A lower bound worked in full for MgNH, (4e, 4o)

The model geometry is Cs, with these bond lengths in Å: Mg–N 1.87; N–H 1.03. Angle: H–N–Mg 112°. H is the Coulomb Hamiltonian of 4 electrons in the 4 natural orbitals of a ¹A′ CASSCF/cc-pVDZ solution, with 8 inner orbitals (7 a′, 1 a″) kept full.

Orbitals (Cs labels; main atomic weights):
1 (a″): N 2pπ
2 (a′): σ(Mg–N); N 2p 46%, Mg 3s 43%
3 (a′): σ*(Mg–N); N 2p 50%, Mg 3s 38%
4 (a″): π*(Mg–N); Mg 3p 68%, N 2p 10%, non-valence 22%

With E_pq = Σ_σ a†_pσ a_qσ, and leaving out the constant energy of the nuclei and inner orbitals, H = Σ h_pq E_pq + ½ Σ (pq|rs)(E_pq E_rs − δ_qr E_ps). The integrals below, rounded to whole millihartrees (mEh), define this finite model, whose lower bounds say nothing about the continuum. Those not related to them by permutation symmetry are zero.
h₁₁ = −1603, h₂₂ = −1346, h₃₃ = −1243, h₄₄ = −947, h₁₄ = −334, h₂₃ = 429
(11|11) = 544, (22|22) = 347, (33|33) = 351, (44|44) = 367, (11|22) = 374, (11|33) = 369, (11|44) = 418, (22|33) = 344, (22|44) = 325, (33|44) = 322
(12|12) = 20, (13|13) = 15, (14|14) = 119, (23|23) = 150, (24|24) = 25, (34|34) = 16
(11|14) = 163, (11|23) = −171, (12|13) = −13, (12|24) = 2, (12|34) = −13, (13|24) = −11, (13|34) = 5, (14|22) = 80, (14|23) = −96, (14|33) = 87, (14|44) = 103, (22|23) = −95, (23|33) = −88, (23|44) = −98, (24|34) = 3

Enclose its lowest singlet energy E by a trial state and a certificate short enough to check.

Energy bounds are rounded outwards (lower ones down, upper ones up), and floors on eigenvalues and the certificate's constant are rounded down. Gaps come from the printed energies.

The determinant Φ with occupations |2200⟩ has E₀ = 2h₁₁ + 2h₂₂ + (11|11) + (22|22) + 4(11|22) − 2(12|12) = −3551. These orthogonal functions have its spin:
E₃₂²Φ/2, with coupling to Φ (23|23) = 150, lies −2h₂₂ + 2h₃₃ − (22|22) + (33|33) − 4(11|22) + 4(11|33) + 2(12|12) − 2(13|13) = 200 above it
E₄₁²Φ/2, with coupling to Φ (14|14) = 119, lies −2h₁₁ + 2h₄₄ − (11|11) + (44|44) − 4(11|22) + 4(22|44) + 2(12|12) − 2(24|24) = 929 above it
E₃₂E₄₁Φ, with squared norm 4 and coupling to Φ −2(13|24) + 4(14|23) = −362
E₃₁²E₄₂²Φ/4, with coupling to Φ 0
On Φ and these, H − E₀ has the lower triangle [0; 150, 200; 119, 0, 929; −362, −358, −358, 3180; 0, 119, 150, −362, 1145]. The coefficients 1, −0.47, −0.11, 0.05, 0.07 give E ≤ −3551 − 126.3088/1.2479 ≤ −3652.21. Full CI, which is numerically exact, gives E ≤ −3655.055, so the correlation energy E₀ − E is 104.055 mEh.

On 4 electrons, H is a sum over pairs of K = (h + h′)/3 + v, where h and h′ act on the pair's two electrons and v is their repulsion. A singlet has on average 3 singlet and 3 triplet pairs. Each costs at least K's lowest eigenvalue for its spin (the D condition). The normalized pair 11 has 2×(−1603)/3 + 544 = −524.7, and 12 has (−1603 − 1346)/3 + 374 ± 20. Here are K's blocks, as rounded lower triangles, each with a floor on its eigenvalues that was proved by exact elimination.
Singlet 11, 14, 22, 23, 33, 44: [−524.7; 73.1, −313.0; 20.0, 2.8, −550.3; −18.4, −24.0, 67.9, −369.0; 15.0, 7.1, 150.0, 77.8, −477.7; 119.0, −11.8, 25.0, 4.2, 16.0, −264.3] ≥ −669.0
Singlet 12, 13, 24, 34: [−589.0; −41.0, −564.7; −29.3, −109.0, −414.3; −107.0, −19.3, 48.0, −392.0] ≥ −674.2
Triplet 12, 13, 24, 34: [−629.0; −15.0, −594.7; 33.3, 83.0, −464.3; 85.0, 29.3, 42.0, −424.0] ≥ −679.1
Triplet 14, 23: [−551.0; −2.0, −669.0] ≥ −669.1
So E ≥ −3×674.2 − 3×679.1 = −4059.9, a gap of 389% of the correlation energy.

Holes give the Q condition. The full shell has the Fock elements F₁₁ = −1603 + 544 + 2×374 − 20 + 2×369 − 15 + 2×418 − 119 = 1109, F₂₂ = −1346 + 347 + 2×374 − 20 + 2×344 − 150 + 2×325 − 25 = 892, F₃₃ = −1243 + 351 + 2×369 − 15 + 2×344 − 150 + 2×322 − 16 = 997, F₄₄ = −947 + 367 + 2×418 − 119 + 2×325 − 25 + 2×322 − 16 = 1390, F₁₄ = 259 and F₂₃ = −282, and the energy tr(h + F) = −751. Its 4 holes have −F for h and the same repulsion, and form 3 singlet and 3 triplet pairs.
Singlet 11, 14, 22, 23, 33, 44: [−195.3; 108.4, −296.0; 20.0, 2.8, −247.7; −18.4, −24.0, −1.4, −135.7; 15.0, 7.1, 150.0, 8.5, −313.7; 119.0, 23.6, 25.0, 4.2, 16.0, −559.7] ≥ −596.6
Singlet 12, 13, 24, 34: [−273.0; −90.0, −318.0; −4.3, −109.0, −410.7; −107.0, 5.7, −1.0, −457.7] ≥ −523.3
Triplet 12, 13, 24, 34: [−313.0; −64.0, −348.0; 8.3, 83.0, −460.7; 85.0, 4.3, −7.0, −489.7] ≥ −540.9
Triplet 14, 23: [−534.0; −2.0, −435.7] ≥ −534.1
So E ≥ −751 − 3×596.6 − 3×540.9 = −4163.5, a gap of 489%.

Subtracting squares first does better. Let γ_pq = ⟨E_pq⟩ and Γ_pq,rs = Σ_στ ⟨a†_pσ a†_qτ a_sτ a_rσ⟩ = Γ_qp,sr = Γ_rs,pq in a real state, so that ⟨H⟩ = Σ h_pq γ_pq + ½ Σ (pr|qs) Γ_pq,rs. ‖B‖² is ⟨B†B⟩ summed over any spin components, P†_pq = a†_p↑a†_q↓ + a†_q↑a†_p↓ (one term if p = q), T†_pq creates a normalized triplet pair, and σ_pq = a†_p σ a_q with Pauli's matrices.
s₁ = ‖E₁₄ − 0.44E₂₃ − 0.37E₃₂ + 0.23E₄₁‖² = 0.0529γ₁₁ + 0.1369γ₂₂ + 0.1936γ₃₃ + γ₄₄ + 1.0529Γ₁₄,₄₁ + 0.3305Γ₂₃,₃₂ + 0.46Γ₁₁,₄₄ − 0.9424Γ₁₂,₄₃ − 1.0502Γ₁₃,₄₂ + 0.3256Γ₂₂,₃₃
s₂ = ‖P†₂₂ + 0.96P†₂₃ + 0.48P†₃₃‖² = 3.0736 − 1.9216γ₂₂ − 1.152γ₃₃ − 2.8416γ₂₃ + 0.5Γ₂₂,₂₂ + 0.9216Γ₂₃,₂₃ + 0.9216Γ₂₃,₃₂ + 0.1152Γ₃₃,₃₃ + 1.92Γ₂₂,₂₃ + 0.48Γ₂₂,₃₃ + 0.9216Γ₂₃,₃₃
s₃ = ‖P†₁₂ − 0.75P†₁₃ − 0.23P†₃₄ + 0.15P†₂₄‖² = 3.2758 − 1.5625γ₁₁ − 1.0225γ₂₂ − 0.6154γ₃₃ − 0.0754γ₄₄ − 0.645γ₁₄ + 1.569γ₂₃ + Γ₁₂,₁₂ + Γ₁₂,₂₁ + 0.5625Γ₁₃,₁₃ + 0.5625Γ₁₃,₃₁ + 0.0225Γ₂₄,₂₄ + 0.0225Γ₂₄,₄₂ + 0.0529Γ₃₄,₃₄ + 0.0529Γ₃₄,₄₃ − 1.5Γ₁₂,₁₃ + 0.3Γ₁₂,₂₄ − 1.5Γ₁₂,₃₁ − 0.46Γ₁₂,₃₄ + 0.3Γ₁₂,₄₂ − 0.46Γ₁₂,₄₃ − 0.225Γ₁₃,₂₄ + 0.345Γ₁₃,₃₄ − 0.225Γ₁₃,₄₂ + 0.345Γ₁₃,₄₃ − 0.069Γ₂₄,₃₄ − 0.069Γ₂₄,₄₃
s₄ = ‖P†₂₂ + 0.4P†₃₃ + 0.14P†₁₁ + 0.14P†₄₄‖² = 1.1992 − 0.0196γ₁₁ − γ₂₂ − 0.16γ₃₃ − 0.0196γ₄₄ + 0.0098Γ₁₁,₁₁ + 0.5Γ₂₂,₂₂ + 0.08Γ₃₃,₃₃ + 0.0098Γ₄₄,₄₄ + 0.14Γ₁₁,₂₂ + 0.056Γ₁₁,₃₃ + 0.0196Γ₁₁,₄₄ + 0.4Γ₂₂,₃₃ + 0.14Γ₂₂,₄₄ + 0.056Γ₃₃,₄₄
s₅ = ‖P†₁₁ + 0.29P†₁₄ + 0.14P†₄₄‖² = 1.1878 − 1.0841γ₁₁ − 0.1037γ₄₄ − 0.6612γ₁₄ + 0.5Γ₁₁,₁₁ + 0.0841Γ₁₄,₁₄ + 0.0841Γ₁₄,₄₁ + 0.0098Γ₄₄,₄₄ + 0.58Γ₁₁,₁₄ + 0.14Γ₁₁,₄₄ + 0.0812Γ₁₄,₄₄
s₆ = ‖P†₂₃ − 0.53P†₁₁ − 0.37P†₁₄‖² = 2.5547 − 0.4178γ₁₁ − γ₂₂ − γ₃₃ − 0.1369γ₄₄ − 0.3922γ₁₄ + 0.14045Γ₁₁,₁₁ + 0.1369Γ₁₄,₁₄ + 0.1369Γ₁₄,₄₁ + Γ₂₃,₂₃ + Γ₂₃,₃₂ + 0.3922Γ₁₁,₁₄ − 1.06Γ₁₁,₂₃ − 0.74Γ₁₄,₂₃ − 0.74Γ₁₄,₃₂
s₇ = ‖σ₁₄ − 0.43σ₁₁ − 0.13σ₃₃‖² = 0.5547γ₁₁ + 0.0507γ₃₃ + 3γ₄₄ − 2.58γ₁₄ − 0.5547Γ₁₁,₁₁ − 0.1118Γ₁₃,₁₃ − 0.2236Γ₁₃,₃₁ − 2Γ₁₄,₁₄ − Γ₁₄,₄₁ − 0.0507Γ₃₃,₃₃ + 2.58Γ₁₁,₁₄ + 0.52Γ₁₃,₃₄ + 0.26Γ₁₃,₄₃
s₈ = ‖σ₂₂ + 0.58σ₂₃ − 0.28σ₃₂ + 0.24σ₁₁‖² = 0.1728γ₁₁ + 3.2352γ₂₂ + 1.0092γ₃₃ + 3.48γ₂₃ − 0.1728Γ₁₁,₁₁ − 0.48Γ₁₂,₁₂ − 0.96Γ₁₂,₂₁ − 3Γ₂₂,₂₂ − 0.8296Γ₂₃,₂₃ − 0.4148Γ₂₃,₃₂ − 0.144Γ₁₂,₁₃ − 0.288Γ₁₂,₃₁ − 1.8Γ₂₂,₂₃ + 0.9744Γ₂₂,₃₃
s₉ = ‖T†₁₂ − 0.93T†₁₃‖² = 5.5947 − 2.79735γ₁₁ − 1.5γ₂₂ − 1.29735γ₃₃ + 2.79γ₂₃ + 0.5Γ₁₂,₁₂ − 0.5Γ₁₂,₂₁ + 0.43245Γ₁₃,₁₃ − 0.43245Γ₁₃,₃₁ − 0.93Γ₁₂,₁₃ + 0.93Γ₁₂,₃₁

In ⟨H⟩ − 174s₁ − 39.7s₂ − 36s₃ − 113s₄ − 148.1s₅ − 33s₆ − 19.9s₇ − 15s₈ − 32.3s₉, these coefficients change:
constant: −3.0736×39.7 − 3.2758×36 − 1.1992×113 − 1.1878×148.1 − 2.5547×33 − 5.5947×32.3 ≥ −816.39
γ₁₁: −1603 − 0.0529×174 + 1.5625×36 + 0.0196×113 + 1.0841×148.1 + 0.4178×33 − 0.5547×19.9 − 0.1728×15 + 2.79735×32.3 ≈ −1302.67
γ₂₂: −1346 − 0.1369×174 + 1.9216×39.7 + 1.0225×36 + 113 + 33 − 3.2352×15 + 1.5×32.3 ≈ −1110.8
γ₃₃: −1243 − 0.1936×174 + 1.152×39.7 + 0.6154×36 + 0.16×113 + 33 − 0.0507×19.9 − 1.0092×15 + 1.29735×32.3 ≈ −1131.96
γ₄₄: −947 − 174 + 0.0754×36 + 0.0196×113 + 0.1037×148.1 + 0.1369×33 − 3×19.9 ≈ −1155.9
γ₁₄: −668 + 0.645×36 + 0.6612×148.1 + 0.3922×33 + 2.58×19.9 ≈ −482.57
γ₂₃: 858 + 2.8416×39.7 − 1.569×36 − 3.48×15 − 2.79×32.3 ≈ 772.01
Γ₁₁,₁₁: 272 − 0.0098×113 − 0.5×148.1 − 0.14045×33 + 0.5547×19.9 + 0.1728×15 ≈ 205.84
Γ₁₂,₁₂: 374 − 36 + 0.48×15 − 0.5×32.3 = 329.05
Γ₁₂,₂₁: 20 − 36 + 0.96×15 + 0.5×32.3 = 14.55
Γ₁₃,₁₃: 369 − 0.5625×36 + 0.1118×19.9 − 0.43245×32.3 ≈ 337.01
Γ₁₃,₃₁: 15 − 0.5625×36 + 0.2236×19.9 + 0.43245×32.3 ≈ 13.17
Γ₁₄,₁₄: 418 − 0.0841×148.1 − 0.1369×33 + 2×19.9 ≈ 440.83
Γ₁₄,₄₁: 119 − 1.0529×174 − 0.0841×148.1 − 0.1369×33 + 19.9 ≈ −61.28
Γ₂₂,₂₂: 173.5 − 0.5×39.7 − 0.5×113 + 3×15 = 142.15
Γ₂₃,₂₃: 344 − 0.9216×39.7 − 33 + 0.8296×15 ≈ 286.86
Γ₂₃,₃₂: 150 − 0.3305×174 − 0.9216×39.7 − 33 + 0.4148×15 ≈ 29.13
Γ₂₄,₂₄: 325 − 0.0225×36 = 324.19
Γ₂₄,₄₂: 25 − 0.0225×36 = 24.19
Γ₃₃,₃₃: 175.5 − 0.1152×39.7 − 0.08×113 + 0.0507×19.9 ≈ 162.9
Γ₃₄,₃₄: 322 − 0.0529×36 ≈ 320.1
Γ₃₄,₄₃: 16 − 0.0529×36 ≈ 14.1
Γ₄₄,₄₄: 183.5 − 0.0098×113 − 0.0098×148.1 ≈ 180.94
Γ₁₁,₁₄: 326 − 0.58×148.1 − 0.3922×33 − 2.58×19.9 ≈ 175.82
Γ₁₁,₂₂: 20 − 0.14×113 = 4.18
Γ₁₁,₂₃: −26 + 1.06×33 = 8.98
Γ₁₁,₃₃: 15 − 0.056×113 ≈ 8.67
Γ₁₁,₄₄: 119 − 0.46×174 − 0.0196×113 − 0.14×148.1 ≈ 16.01
Γ₁₂,₁₃: −342 + 1.5×36 + 0.144×15 + 0.93×32.3 ≈ −255.8
Γ₁₂,₂₄: 4 − 0.3×36 = −6.8
Γ₁₂,₃₁: −26 + 1.5×36 + 0.288×15 − 0.93×32.3 ≈ 2.28
Γ₁₂,₃₄: −22 + 0.46×36 = −5.44
Γ₁₂,₄₂: 160 − 0.3×36 = 149.2
Γ₁₂,₄₃: −192 + 0.9424×174 + 0.46×36 ≈ −11.46
Γ₁₃,₂₄: −26 + 0.225×36 = −17.9
Γ₁₃,₃₄: 10 − 0.345×36 − 0.52×19.9 ≈ −12.77
Γ₁₃,₄₂: −192 + 1.0502×174 + 0.225×36 ≈ −1.17
Γ₁₃,₄₃: 174 − 0.345×36 − 0.26×19.9 ≈ 156.41
Γ₁₄,₂₃: −26 + 0.74×33 = −1.58
Γ₁₄,₃₂: −22 + 0.74×33 = 2.42
Γ₁₄,₄₄: 206 − 0.0812×148.1 ≈ 193.97
Γ₂₂,₂₃: −190 − 1.92×39.7 + 1.8×15 ≈ −239.22
Γ₂₂,₃₃: 150 − 0.3256×174 − 0.48×39.7 − 0.4×113 − 0.9744×15 ≈ 14.47
Γ₂₂,₄₄: 25 − 0.14×113 = 9.18
Γ₂₃,₃₃: −176 − 0.9216×39.7 ≈ −212.59
Γ₂₄,₃₄: −196 + 0.069×36 ≈ −193.52
Γ₂₄,₄₃: 6 + 0.069×36 ≈ 8.48
Γ₃₃,₄₄: 16 − 0.056×113 ≈ 9.67
Sharing each, unrounded, among its equal moments gives new integrals, and a new K.
Singlet 11, 14, 22, 23, 33, 44: [−456.77; 10.58, −439.97; 4.18, 2.83, −456.23; 6.35, 0.42, 12.81, −431.60; 8.67, 7.07, 14.47, 31.64, −428.85; 16.01, 23.42, 9.18, 4.24, 9.67, −408.71] ≥ −463.57
Singlet 12, 13, 24, 34: [−460.89; 1.91, −461.37; −9.23, −9.53, −407.19; −8.45, −8.61, 36.15, −428.43] ≥ −463.56
Triplet 12, 13, 24, 34: [−489.99; −0.37, −487.71; 2.43, −8.37, −455.57; 3.01, −4.16, 27.67, −456.62] ≥ −490.29
Triplet 14, 23: [−317.42; −2.00, −489.86] ≥ −489.89
So E ≥ −816.39 − 3×463.57 − 3×490.29 = −3677.97, a gap of 22%, and with the short trial state −3677.97 ≤ E ≤ −3652.21.

What each square buys, with the weights optimized afresh each time:
square | E ≥ with those up to it | E ≥ with all but it
s₁ | −3882 | −3864
s₂ | −3815.7 | −3750.4
s₃ | −3791.6 | −3729.8
s₄ | −3774.4 | −3735.5
s₅ | −3759.4 | −3736.3
s₆ | −3752.5 | −3695.0
s₇ | −3731.8 | −3726.4
s₈ | −3696.6 | −3731.8
s₉ | −3677.7 | −3696.6

A semidefinite program over all squares of aa, a†a† and a†a (DQG) certifies −3660.01 (a gap of 4.8%, in 0.07 s). Adding T1 and T2′, the sums of two squares of cubic operators whose three-electron terms cancel, gives −3655.333 (a gap of 0.27%, in 0.2 s).